Electrons at fillings 1/4, 2/5 and 4/7 of graphene's N = 2 Landau level, with Yukawa repulsion

Spin-polarized electrons on the infinite plane are confined to graphene's N = 2 Landau level, with ν particles per flux quantum. Lengths are in magnetic lengths ℓ, and energies in e²/ℓ. The pair potential is v(r) = exp(−0.2r)/r, with transform v̂(k) = 2π/√(k² + 0.04). The level's form factor is F = 1 − (3/4)x + (1/16)x², with x = k². We bound ε, the least interaction energy per particle less the uniform mean field, in this projected model.

Bounds are rounded outwards: lower ones and their terms down, and upper ones (the trial states' energies) up. Gaps and percentages come from the printed numbers.

The guiding centres Rⱼ have a structure factor s = ⟨|Σⱼ exp(ik·Rⱼ)|²⟩/N ≥ 0, averaged over angles and without the mean density's peak. Write x = k² and [f] = ∫s f exp(−x/2) dx. A particle has on average aₘ = 2ν − 2(−1)ᵐ + [Lₘ] ≥ 0 partners of relative angular momentum m, with Laguerre's Lₘ(x). The statistics make aₘ = 0 for even m. Pairs of holes can't be negative in number either, so aₘ ≥ 8 − 4/ν for odd m. With U = (1 − (3/4)x + (1/16)x²)² v̂/(4π), ε = ε₀ + [U]/2, where ε₀ = −½∫U exp(−x/2) dx = −0.27592, rounded down. Since s ≥ 0, any W ≤ U has [W] ≤ [U]. A certificate is a W whose moment the constraints bound from below. Interval arithmetic proves each inequality for all x > 0.

Those are the pair constraints. For three-fermion operators O, ⟨O†O + OO†⟩ ≥ 0 gives matrix conditions on the same unknowns. T2 is for a pair with odd m and a hole with angular momentum j about it, up to some m + j. Its diagonal is aₘ/4 + [ψ] ≥ 1, where ψ = 2(i!/(i + l)!) xˡ Lᵢ⁽ˡ⁾(x)² exp(−x/2), i = min(m, j) and l = |m − j|. T1 is for three particles, up to some total angular momentum, and starts with 3a₁ + a₃ ≥ 16 − 16/(3ν).

ν = 1/4.
W = 0.0714L₀ + 0.0463L₂ + 0.0415L₃ + 0.0216L₄ + 0.0033L₅ = 0.1841 − 0.32x + 0.3334x²/2 − 0.1609x³/6 + 0.0381x⁴/24 − 0.0033x⁵/120 ≤ U

x | 0.5 | 1 | 1.8 | 4 | 6.5 | 10 | 15.2
U | 0.2792 | 0.0479 | 0.0080 | 0.2488 | 0.2979 | 0.0099 | 2.090
W | 0.0625 | 0.0055 | 0.0080 | 0.2333 | 0.2974 | −0.0376 | 2.087

So [W] = 0.189 − 0.3682ν + 0.0415a₃ + 0.0033a₅, and ε ≥ −0.27592 + 0.04847 = −0.22745.

ν = 2/5.
W = 0.0665L₀ + 0.0431L₂ + 0.0373L₃ + 0.0187L₄ + 0.0021L₅ = 0.1677 − 0.2834x + 0.2882x²/2 − 0.1331x³/6 + 0.0292x⁴/24 − 0.0021x⁵/120 ≤ U

x | 0.5 | 1 | 1.7 | 4 | 7.7 | 10 | 18.1
U | 0.2792 | 0.0479 | 0.0034 | 0.2488 | 0.2055 | 0.0099 | 7.328
W | 0.0593 | 0.0074 | 0.0033 | 0.2135 | 0.2051 | −0.0230 | 7.292

So [W] = 0.1778 − 0.3354ν + 0.0373a₃ + 0.0021a₅, and ε ≥ −0.27592 + 0.02182 = −0.25410.

ν = 4/7.
W = 0.064L₀ + 0.042L₂ + 0.036L₃ + 0.018L₄ + 0.002L₅ = 0.162 − 0.274x + 0.278x²/2 − 0.128x³/6 + 0.028x⁴/24 − 0.002x⁵/120 ≤ U

x | 0.5 | 1 | 1.7 | 4 | 8 | 19.4
U | 0.2792 | 0.0479 | 0.0034 | 0.2488 | 0.1763 | 11.28
W | 0.0572 | 0.0068 | 0.0026 | 0.2063 | 0.1759 | 10.85

So [W] ≥ 0.02485 + 0.036(a₃ − 1) + 0.002(a₅ − 1), and ε ≥ −0.27592 + 0.01242 = −0.26350.

Upper bounds come from Hartree–Fock states. Uniform occupation gives νε₀, and each density wave adds its direct energy less its exchange. Laughlin's 1/p state has aₘ = 0 for m < p, so its energy is at most the largest that the constraints then allow. One crystal that converged poorly is left out.

State | ν = 1/4 | ν = 2/5 | ν = 4/7
uniform occupation | −0.0689 | −0.1103 | −0.1576
stripes | −0.1767 (period 5.4) | −0.2074 (period 5.5) | −0.2280 (period 5.6)
triangular Wigner crystal | −0.1927 | −0.1877 | −0.2107 (of holes)
triangular crystal of 2-particle bubbles | −0.1857 | −0.2147 | −0.2306 (of holes)
triangular crystal of 3-particle bubbles | −0.1347 | −0.2049 | −0.2267 (of holes)
Laughlin fluid | 0.1879 (1/3 with quasiholes) | – | –
triangular crystal of 4-particle bubbles | – | −0.1827 | −0.2139 (of holes)
domains of Laughlin's 1/3 and 2/3 | – | 0.0481 | −0.0276

Optimized lower bounds follow, first from the pair constraints up to a given m, and last with one group of them left out.

Constraints | ν = 1/4 | ν = 2/5 | ν = 4/7 | Time
s ≥ 0 alone | −0.2760 | −0.2760 | −0.2760 | –
m ≤ 1 | −0.2760 | −0.2760 | −0.2760 | 0.03 s
m ≤ 3 | −0.2577 | −0.2697 | −0.2726 | 0.04 s
m ≤ 5 | −0.2274 | −0.2540 | −0.2631 | 0.05 s
m ≤ 7 | −0.2273 | −0.2526 | −0.2617 | 0.08 s
m ≤ 11 | −0.2270 | −0.2524 | −0.2616 | 0.08 s
m ≤ 15 | −0.2266 | −0.2520 | −0.2613 | 0.1 s
m ≤ 19 | −0.2265 | −0.2518 | −0.2612 | 0.2 s
pairs and T1 to 15 | −0.2265 | −0.2499 | −0.2583 | 0.3 s
pairs and T2 to 4 | −0.2265 | −0.2517 | −0.2610 | 0.2 s
pairs and T2 to 10 | −0.2238 | −0.2445 | −0.2536 | 0.5 s
pairs and T1 to 15 and T2 to 16 | −0.2188 | −0.2412 | −0.2511 | 1.5 s
m ≤ 19 without the statistics' zeros | −0.2267 | −0.2539 | −0.2630 | –
m ≤ 19 without aₘ ≥ 0 | −0.2738 | −0.2742 | −0.2612 | –
m ≤ 19 without hole pairs | – | – | −0.2746 | –

With gaps relative to the best trial state's gain over uniform occupation:
At ν = 1/4, −0.2188 ≤ ε ≤ −0.1927 (21%); T1 and T2 close 23% of the gap that pairs leave.
At ν = 2/5, −0.2412 ≤ ε ≤ −0.2147 (25%); T1 and T2 close 29% of the gap that pairs leave.
At ν = 4/7, −0.2511 ≤ ε ≤ −0.2306 (28%); T1 and T2 close 33% of the gap that pairs leave.

The first amplitudes at the relaxations' optima are uncertified, and 0 means under 0.0005.

m | 1 | 3 | 5 | 7
pseudopotential Vₘ | 0.253 | 0.210 | 0.117 | 0.0788
ν = 1/4: aₘ with pair constraints | 0.11 | 0 | 0 | 5.50
with T1 and T2 | 0.25 | 0 | 1.03 | 1.31
in the best trial state | 0.06 | 0.53 | 1.43 | 1.78
ν = 2/5: aₘ with pair constraints | 1.22 | 0 | 1.20 | 5.09
with T1 and T2 | 1.23 | 0.10 | 2.54 | 1.43
in the best trial state | 1.14 | 0.86 | 1.68 | 2.06
ν = 4/7: aₘ with pair constraints | 2.05 | 1.00 | 2.24 | 4.65
with T1 and T2 | 2.03 | 1.21 | 2.94 | 2.19
in the best trial state | 1.91 | 1.82 | 2.41 | 2.66